The order of the low levels of H₆⁴⁺ (regular octahedron, R = 2 bohr)

Two electrons move in the continuum around fixed nuclei: H(1) and H(2) are the poles of a regular octahedron with every edge R, and H(3), H(4), H(5) and H(6) go round its equator, where R = 2. In atomic units Ĥ = h₁ + h₂ + 1/r₁₂, with h = −∇²/2 − 1/r_H(1) − 1/r_H(2) − 1/r_H(3) − 1/r_H(4) − 1/r_H(5) − 1/r_H(6). Energies omit the nuclear repulsion, 12·1/2 + 3·1/2.828 ≈ 7.061. The point group is Oh, with H(1) at (0, 1.41, 0) and the others placed by symmetry. Levels are numbered 1¹A₁g, 2¹A₁g, … in each sector. How much of their order can be proved?

Bounds are rounded outwards (lower ones down, upper ones up). Gaps come from the printed numbers.

The states of h below −0.92 are counted by the eigenvalues above 1 of its Birman–Schwinger kernel. Expanding that in 1224 Sturmians, with a bound on the rest, shows that eigenvalue number 27 is at most 0.946, so there are only 26: 3×a₁g + 3×t₁u + 2×eg + 2×t₂g + t₂u + a₂u. Gaussian orbitals |i⟩ approximate those, and a₁g + t₂g more allow for correlation. Bounds on their residuals prove h ≥ Σ eᵢ|i⟩⟨i| − 0.92(1 − P), where P projects on all 30. These are the main ones used below, with their radius about the centre of charge and their e:

orbital | √⟨r²⟩ | e
1a₁g | 1.37 | −3.387
1t₁u | 1.74 | −2.611
1eg | 2.04 | −2.000
2a₁g | 2.58 | −1.770
1t₂g | 2.4 | −1.637
2t₁u | 3.4 | −1.355

Without repulsion a configuration has its bare energy, the sum of its e. A state with an electron outside P is only known to lie above −3.387 − 0.92 = −4.307, a ceiling on every bound from these orbitals. Bazley's projection restores part of the repulsion: by Cauchy–Schwarz, 1/r₁₂ is at least the operator that is (Q r₁₂ Q)⁻¹ on a set Q of configurations and 0 elsewhere, so that replacement lowers every level. Here Q holds all 900 products, and the true Ĥ in the same space gives upper bounds (52 s). Each gap is relative to the level's distance below the one-electron ion at −3.387.

level | leading configuration (uncertified) | its bare energy | lower | upper | gap
1¹A₁g | (1a₁g)² 96% | −3.387 − 3.387 = −6.774 | −6.153 | −6.126 | 0.99%
1³T₁u | 1a₁g 1t₁u 99% | −3.387 − 2.611 = −5.998 | −5.546 | −5.532 | 0.65%
1¹T₁u | 1a₁g 1t₁u 95% | −3.387 − 2.611 = −5.998 | −5.379 | −5.326 | 2.7%
1¹Eg | 1a₁g 1eg 71% | −3.387 − 2.000 = −5.387 | −4.967 | −4.950 | 1.1%
1³Eg | 1a₁g 1eg 98% | −3.387 − 2.000 = −5.387 | −4.941 | −4.912 | 1.9%
1¹T₂g | (1t₁u)² 77% | −2.611 − 2.611 = −5.222 | −4.786 | −4.771 | 1.1%
1³A₁g | 1a₁g 2a₁g 97% | −3.387 − 1.770 = −5.157 | −4.772 | −4.758 | 1.0%
1³T₁g | (1t₁u)² 99% | −2.611 − 2.611 = −5.222 | −4.768 | −4.748 | 1.5%
2¹A₁g | 1a₁g 2a₁g 88% | −3.387 − 1.770 = −5.157 | −4.722 | −4.674 | 3.7%
3¹A₁g | (1t₁u)² 90% | −2.611 − 2.611 = −5.222 | −4.632 | −4.585 | 3.9%
2¹Eg | (1t₁u)² 65% | −2.611 − 2.611 = −5.222 | −4.625 | −4.550 | 6.4%
1³T₂g | 1a₁g 1t₂g 97% | −3.387 − 1.637 = −5.024 | −4.622 | −4.607 | 1.2%
2¹T₂g | 1a₁g 1t₂g 73% | −3.387 − 1.637 = −5.024 | −4.559 | −4.523 | 3.2%
2³T₁u | 1a₁g 2t₁u 98% | −3.387 − 1.355 = −4.742 | −4.437 | −4.400 | 3.7%
2¹T₁u | 1a₁g 2t₁u 92% | −3.387 − 1.355 = −4.742 | −4.427 | −4.375 | 5.3%

The same calculation puts every other level at −4.307 or above, so exactly 3·1 + 2·2 + 5·3 + 1·6 + 4·9 = 64 states lie lower, counting each level's spin and spatial degeneracy. The proved order is 1¹A₁g < 1³T₁u < 1¹T₁u < 1¹Eg < 1³Eg < {1¹T₂g, 1³A₁g, 1³T₁g} < 2¹A₁g < {3¹A₁g, 2¹Eg, 1³T₂g, 2¹T₂g} < {2³T₁u, 2¹T₁u}, with chains of overlapping enclosures in braces. Within braces, 1¹T₂g lies below 1³T₁g; 3¹A₁g and 1³T₂g lie below 2¹T₂g. Repulsion puts 2¹A₁g below 2¹Eg, although 1a₁g 2a₁g starts 0.065 above (1t₁u)².

Separate Temple–Lehmann bounds with correlated Gaussians narrow 1¹A₁g to [−6.1313867, −6.1313252], 1³T₁u to [−5.5345362, −5.5344503], 1¹T₁u to [−5.339055, −5.338863], 2¹A₁g to [−4.6881, −4.6853] and 3¹A₁g to [−4.6009, −4.5959]. That also proves that 1³T₂g lies below 3¹A₁g.

Where one configuration makes up at least half of both a triplet and a singlet of the same symmetry, the best of these enclosures test Hund's rule. The means are those of the pure configuration in each spin:

configuration | levels | ⟨r₁₂⟩ | ⟨1/r₁₂⟩ | singlet − triplet | lower level
1a₁g 1t₁u | 1³T₁u, 1¹T₁u | 2.36, 1.75 | 0.479, 0.734 | [0.1953953, 0.1956732] | triplet
1a₁g 1eg | 1³Eg, 1¹Eg | 2.33, 2.26 | 0.487, 0.586 | [−0.055, −0.009] | singlet
1a₁g 2a₁g | 1³A₁g, 2¹A₁g | 2.76, 2.65 | 0.420, 0.540 | [0.0699, 0.0867] | triplet
1a₁g 1t₂g | 1³T₂g, 2¹T₂g | 2.64, 2.60 | 0.437, 0.487 | [0.048, 0.099] | triplet
1a₁g 2t₁u | 2³T₁u, 2¹T₁u | 3.43, 3.41 | 0.344, 0.381 | [−0.027, 0.062] | undecided